Bosons with frustrated hopping on the kagome bilayer at filling 1/2

Each site of the infinite kagome bilayer (one layer directly above the other) holds any number of bosons, n = b†b. A site has 4 in-plane bonds and 1 interlayer bond.
H = Σ_in-plane K_ij + 2 Σ_interlayer K_ij + Σ u_i, with K_ij = b_i†b_j + h.c. and u = 15n(n − 1).
Bound e, the lowest energy per site at mean density ⟨n⟩ = 1/2.

Bounds and percentage ranges are rounded outwards (lower ends down, upper ends up). Gaps and other percentages come from the printed numbers.

Anderson's bound writes H as a sum of overlapping cluster Hamiltonians h, each at least its lowest level. Single bonds need no chemical potential here. Each h conserves N = Σ n, so small N can be diagonalized (levels at or near the minimum are rounded down, to certified floors). For the tail of large N, h is bounded by a sum of one-site floors, since ±K_ij ≤ n_i + n_j.
An in-plane bond has h = K₁₂ + (1/6)(u₁ + u₂). On |0, 2⟩, |1, 1⟩, |2, 0⟩ it is [5, √2, 0; √2, 0, √2; 0, √2, 5]. For N = 0…2 the lowest levels are 0, −1.0001, −0.702. For whole n the floor is 2.5n² − 3.5n ≥ 3n − 4 on each end, so h ≥ 3N − 8, which is at least 1 from N = 3 on.
An interlayer bond has 2 times the h of an in-plane bond.
So e ≥ 2 × (−1.0001) + 1/2 × (−2.0002) ≥ −3.001.

For the star of bonds around a site, let h be 0.53u + 0.86n at the centre, plus the mean of 0.32u + 0.74n + 2K over its 4 in-plane neighbours, plus 0.15u + 0.35n + K for its interlayer neighbour. For N = 0…7 the lowest levels are 0, −0.885, −1.144, −1.1678, −0.995, −0.585, 0.413, 2.461. For whole n the floor is 7.95n² − 10.09n ≥ 2n − 4.14 on the centre, 1.2n² − 1.515n ≥ 2n − 2.315 on each of 4 tips and 2.25n² − 2.9n ≥ 2n − 2.65 on one tip, so h ≥ 2N − 16.05, which is at least −0.05 from N = 8 on. The stars add up to H with u replaced by u + 1.95n, so e ≥ −0.975 − 1.1678 ≥ −2.143.

Trial states bound e from above. The best Gutzwiller product of one-site states that was found has probabilities P(0), P(1), … ≈ 0.505, 0.490, 0.005, <0.001, … with |⟨b⟩| = 0.57; its phases are optimized over a 6-site cell. From its unrounded amplitudes, on-site energy 0.1407 and hopping −1.2796 give e ≤ −1.138. Products of clusters of 2 sites, holding all the interlayer bonds, give −1.239. Those of 4 sites, holding 1/4 of the in-plane bonds and all the interlayer bonds, give −1.259.

In the table, a cluster's bonds first have equal weights within a class, each with its share of its ends. Then each u, n and bond gets its own weight. The chemical potential is optimized for every entry. Sectors up to the listed N (lower for a row's smaller clusters) are certified one by one. A star's rim is the bonds among its tips. Gaps from the reweighted bounds to −1.259 are relative to T = 1.37, the size of the hopping energy in the cluster product.
clusters | sites | N ≤ | states in the largest sector | e ≥ (equal) | e ≥ (reweighted) | gap | seconds
bonds | 2, 2 | 24 | 25 | −3.001 | −3.001 | 127% | 0.4
pairs of adjacent bonds of one class + interlayer bonds | 3, 2 | 5 | 21 | −2.581 | −2.534 | 93% | 0.2
triangles + interlayer bonds | 3, 2 | 5 | 21 | −1.727 | −1.709 | 33% | 0.1
4-rings | 4 | 6 | 84 | −2.418 | −2.418 | 85% | 0.07
stars | 6 | 9 | 2002 | −2.144 | −2.143 | 65% | 6
stars with their rims | 6 | 9 | 2002 | −1.715 | −1.539 | 20% | 6

Once averaged over the lattice's symmetries, a state has the same ⟨n⟩, ⟨u⟩ and ⟨K⟩ throughout each class, and reweighting exploits that. The optimum of the equally weighted stars with their rims has these uncertified averages:
part | averages | its best share of the class's u or K
α: 1 site of degree 5 | ⟨n⟩ = 0.50, ⟨u⟩ = 0.000 | 0.45
β: 4 sites of degree 2 | ⟨n⟩ = 0.50, ⟨u⟩ = 0.077 | 0.39
γ: 1 site of degree 1 | ⟨n⟩ = 0.49, ⟨u⟩ = 0.000 | 0.16
4 in-plane bonds α–β | ⟨K⟩ = −0.07 | 0.77
1 interlayer bond α–γ | ⟨K⟩ = −0.99 | 1.00
2 in-plane bonds β–β | ⟨K⟩ = −0.99 | 0.23
After reweighting, ⟨u⟩ = 0.102 on sites, ⟨K⟩ = −0.35 on in-plane bonds and ⟨K⟩ = −0.93 on interlayer bonds. Leaving the weights of n, of u or of the bonds unoptimized gives −1.541, −1.540 or −1.697. With all weights free, also making equivalent sites agree on every P(n) up to n = 4 adds nothing visible. At the reweighted optimum (−1.539) the 6-site cluster has N = 3, and P(n) ≈ 0.504, 0.493, 0.003, <0.001, … on a site of degree 5, against 0.504, 0.492, 0.004, <0.001, … in the cluster product. Thus −1.539 ≤ e ≤ −1.259, and the Gutzwiller bound is too high by 8.8% to 30% of T.

With the hopping scaled by s, using reweighted stars with their rims:
s | e ≥ | Gutzwiller e ≤ | its largest |⟨b⟩|
1/4 | −0.361 | −0.258 | 0.52
1/2 | −0.740 | −0.534 | 0.53
3/4 | −1.134 | −0.827 | 0.55
5/4 | −1.954 | −1.467 | 0.58
3/2 | −2.376 | −1.812 | 0.59
2 | −3.242 (limited by the tail) | −2.545 | 0.62
As e is concave in s, the true hopping energy at s = 1 is at least (−3.242 + 1.259)/1 = −1.983 and at most (−1.259 + 0.361)/0.75 < −1.197.